A particle in a floor plan of eleven rectangles

· A · · B ·
C D E F G H
I J K · · ·

The columns are 1, 1, 3, 2, 3 and 2 wide, and the rows, from the top, 3, 2 and 1 high. Bound the lowest eigenvalue λ of the continuum −∇² in the lettered region, with ψ = 0 on its walls. How is the kinetic energy shared between the directions?

Bounds, including the ranges in percent, are rounded outwards (lower ones down, upper ones up). Gaps and those ranges come from the printed bounds.

Enlarging the region lowers λ, so the enclosing 12×6 box gives λ ≥ π²(1/144 + 1/36) ≥ 0.3426. Rounding it into a disc of the same area 41 also lowers it (Faber–Krahn), so λ ≥ 2.4048²π/41 ≥ 0.4431. Along a wall-to-wall chord of length ℓ, the kinetic energy is at least π²/ℓ² per unit probability. Summed over the axis-parallel chords through a point, 1/ℓ² is 1/144 + 1/36 = 5/144 in D; 1/144 + 1/25 = 169/3600 in G; 1/36 + 1/25 = 61/900 in J; 1/144 + 1/9 = 17/144 in C and E; 1/25 + 1/9 = 34/225 in B, I and K; 1/144 + 1/4 = 37/144 in F and H; and no less in A. So λ ≥ 5π²/144 ≥ 0.3426.

The inscribed 3×5 rectangle BG gives λ ≤ 34π²/225 ≤ 1.492. A better trial state mixes the normalized ground states of three rectangles, each extended by zero: u₁ on BG (3×5, level 1.492), u₂ on CDEIJK (5×3, level 1.492) and u₃ on CDEFGH (12×2, level 2.536). Where they overlap, (∫uᵢuⱼ, ∫∇uᵢ·∇uⱼ) is (0.226, 0.106) for u₁u₃; (0.389, 0.454) for u₂u₃. These are rounded to the safe side, and ψ = 10u₁ + 5u₂ + 3u₃ has ∫ψ² ≥ 159.23 and ∫|∇ψ|² ≤ 229.304, so λ ≤ 1.441.

Hersch's method gives each shared edge its own number p, and adds p∫ψ² over that edge to the energy on one side and −p∫ψ² on the other, which changes nothing in total. Each rectangle then separates into intervals with these Robin coefficients at their ends (∞ at walls), and λ is at least the lowest rectangle's level. The table gives each interval's two coefficients and its ground state, with rounded constants and coordinates measured within the rectangle, and adds up the exact levels, each rounded down.

rectangle | x ends: ground state | y ends: ground state | level ≥
A | (∞, ∞): sin(πx) | (−2.93, ∞): sinh(2.93(3−y)) | 9.869 − 8.585 = 1.284
B | (∞, ∞): sin(πx/3) | (−0.17, ∞): sin(0.385(3−y)) | 1.096 + 0.148 = 1.244
C | (∞, −0.97): sin(0.299x) | (0.7, ∞): sin(1.07(2−y)) | 0.089 + 1.153 = 1.242
D | (0.97, −0.19): cos(0.685x − 0.96) | (0.46, 2.93): sin(0.880(2−y) + 0.29) | 0.469 + 0.774 = 1.243
E | (0.19, 0): cos(0.230(3−x)) | (0.76, ∞): sin(1.09(2−y)) | 0.052 + 1.187 = 1.239
F | (0, −1.08): cosh(1.11x) | (∞, ∞): sin(πy/2) | −1.224 + 2.467 = 1.243
G | (1.08, 1.13): sin(0.680(3−x) + 0.54) | (∞, 0.17): sin(0.881y) | 0.461 + 0.775 = 1.236
H | (−1.13, ∞): sinh(1.10(2−x)) | (∞, ∞): sin(πy/2) | −1.217 + 2.467 = 1.250
I | (∞, −0.86): sin(0.639x) | (∞, −0.7): sin(0.921y) | 0.408 + 0.847 = 1.255
J | (0.86, −0.59): sinh(0.467x + 0.61) | (∞, −0.46): sin(1.21y) | −0.219 + 1.455 = 1.236
K | (0.59, ∞): sin(0.747(3−x)) | (∞, −0.76): sin(0.828y) | 0.557 + 0.686 = 1.243

Hence λ ≥ 1.236, set by G and J. Subdividing tightens this. Each row below uses the optimal p on its grid for the lower bound, and Rayleigh–Ritz with piecewise biquadratic functions for the upper one. Graded parts grow as 1:3:5:… from both ends.

parts per side | numbers p | functions | lower | upper | gap/upper | time
1 | 12 | 25 | 1.241 | 1.353 | 8.3% | 20 ms
2 equal | 68 | 137 | 1.254 | 1.335 | 6.1% | 30 ms
4 equal | 312 | 625 | 1.285 | 1.324 | 2.9% | 50 ms
8 equal | 1328 | 2657 | 1.302 | 1.321 | 1.4% | 0.2 s
8 graded | 1328 | 2657 | 1.3111 | 1.3190 | 0.60% | 0.2 s
16 graded | 5472 | 10945 | 1.3163 | 1.3187 | 0.18% | 0.8 s

The certificate's 1.236 closes 91% of the gap between Faber–Krahn's 0.4431 and the upper bound 1.3187.

Let T be the ground state's kinetic energy along the x axis. Multiplying that term by t is the same as dividing lengths along the axis by √t, and the new level is at most 1.3187 + (t − 1)T.

t | lower | upper | hence
0.25 | 0.65054 | 0.65123 | T ≤ 0.891
0.64 | 1.0153 | 1.0176 | T ≤ 0.843
0.81 | 1.1618 | 1.1648 | T ≤ 0.826
1.21 | 1.4546 | 1.4581 | T ≥ 0.647
1.44 | 1.5299 | 1.5326 | T ≥ 0.480
4 | 2.0885 | 2.0944 | T ≥ 0.256

With 1.3163 ≤ λ ≤ 1.3187, T is 49% to 63% of λ along x (the best trial state has 58.8%).